Magnetization steps of spins 1 on a ring of 6 with one edge capped

All 7 sites have spin s = 1. H = Σ J Sᵢ·Sⱼ over 8 bonds:
J = 1 on 1–2, 1–6, 1–7, 2–3, 2–7, 3–4, 4–5, 5–6
Bound the lowest energy E(S) of each total spin. With M the total Sᶻ, which M are provably the ground state's in H − hM?

Bounds on E(S) are rounded outwards (lower ones down, upper ones up), and the largest ε is rounded up. Gaps, steps and percentages come from the printed numbers.

The polarized state has E(7) = 8×1 = 8. A magnon Σ uᵢS⁻ᵢ lowers this by ε if εuᵢ = Σⱼ J sⱼ(uᵢ − uⱼ). Here Σⱼ J sⱼ is 3 on {1,2} and 2 on {3…7}, which leads to ε(ε³ − 7ε² + 14ε − 7)(ε³ − 9ε² + 24ε − 17) = 0. The largest ε is the top root of ε³ − 9ε² + 24ε − 17, just under 4.5321. With each spin split into 2s spins 1/2, magnons are bosons whose hard cores and SᶻSᶻ repulsion (J > 0) only raise the energy, so E(7 − k) ≥ 8 − 4.5321k, and ε is the saturation field.

For S = 2, split H − 2M into solvable pieces, whose minima add up to a lower bound. S(A) sums the spins on the sites A, and a ⊗ b → c gives the sizes of two spins and of their sum. M′ is a piece's own M:
  S₁·S₆ − M′ is least at 1 ⊗ 1 → 0: −2 − 1×0 = −2; likewise S₂·S₃
  S₃·S₄ − M′ is least at 1 ⊗ 1 → 0: −2 − 1×0 = −2; likewise S₅·S₆
  S₄·S₅ − M′ is least at 1 ⊗ 1 → 0: −2 − 1×0 = −2
  0.5 S(1,2,7)² − M′ is least at spin 0: 0.5×0 − 1×0 = 0
The pieces' fields total 2×1 = 2 on 1…6; 1 on 7. The field missing on single spins costs at most 1×1 = 1. Subtract the squares' s(s+1) terms, 3. The sum is −2×2 − 2×2 − 2 − 1 − 3 = −14, so at M = S, E(S) ≥ −14 + 2S.

A moment bound minimizes ⟨H⟩ requiring only ⟨O†O⟩ ≥ 0 for spin polynomials O of a given degree (at degree 3, scalars and vectors on connected sites), and that S² acts as S(S+1) in the moments used. From degree 2 it also uses two facts about a sector's lowest state: ⟨[H, Sᵢ·Sⱼ×Sₖ]⟩ = 0, and ⟨[O, [H, O]]⟩ ≥ 0 for O = Σ c Sᵢ·Sⱼ. At S = 2 the sizes are 12 (<0.1 s), 135 (<0.1 s) and 394 (0.2 s) moments. Certified bounds on E(S), with the pieces retuned for each S:
S | multiplets | magnons ≥ | pieces ≥ | degree 1 ≥ | degree 2 ≥ | degree 3 ≥ | trial ≤
6 | 6 | 3.467 | 3.000 | −1.480 | 3.345 | 3.467 | 3.468
5 | 21 | −1.065 | −1.000 | −5.070 | −0.561 | −0.393 | −0.363
4 | 49 | −5.597 | −5.000 | −7.988 | −3.770 | −3.624 | −3.576
3 | 84 | −10.129 | −8.000 | −10.231 | −6.291 | −6.167 | −6.106
2 | 105 | −14.661 | −10.000 | −11.794 | −8.112 | −7.993 | −7.929
1 | 91 | −19.193 | −11.000 | −12.661 | −9.207 | −9.077 | −9.030
0 | 36 | −23.725 | −11.000 | −12.640 | −9.458 | −9.400 | −9.388

Relative to the spectrum's width, about 8 + 9.388 = 17.388, the worst gaps to the trial energies are 82% for magnons (at S = 0), 12% for pieces (at S = 2), 28% for degree 1 (at S = 6), 1.1% for degree 2 (at S = 5) and 0.37% for degree 3 (at S = 2).

M = S is lowest wherever its trial energy − hS is below the lower bound − hS′ of every other spin S′. That proves these steps below saturation:
  M = 0 between h = 0 and −9.077 + 9.388 = 0.311
  M = 1 between h = −9.03 + 9.4 = 0.37 and −7.993 + 9.03 = 1.037
  M = 2 between h = −7.929 + 9.077 = 1.148 and −6.167 + 7.929 = 1.762
  M = 3 between h = −6.106 + 7.993 = 1.887 and −3.624 + 6.106 = 2.482
  M = 4 between h = −3.576 + 6.167 = 2.591 and −0.393 + 3.576 = 3.183
  M = 5 between h = −0.363 + 3.624 = 3.261 and 3.467 + 0.363 = 3.83
  M = 6 between h = 3.468 + 0.393 = 3.861 and 8 − 3.468 = 4.532
The widest of these, at 6/7 of the full M, spans 15% of the saturation field.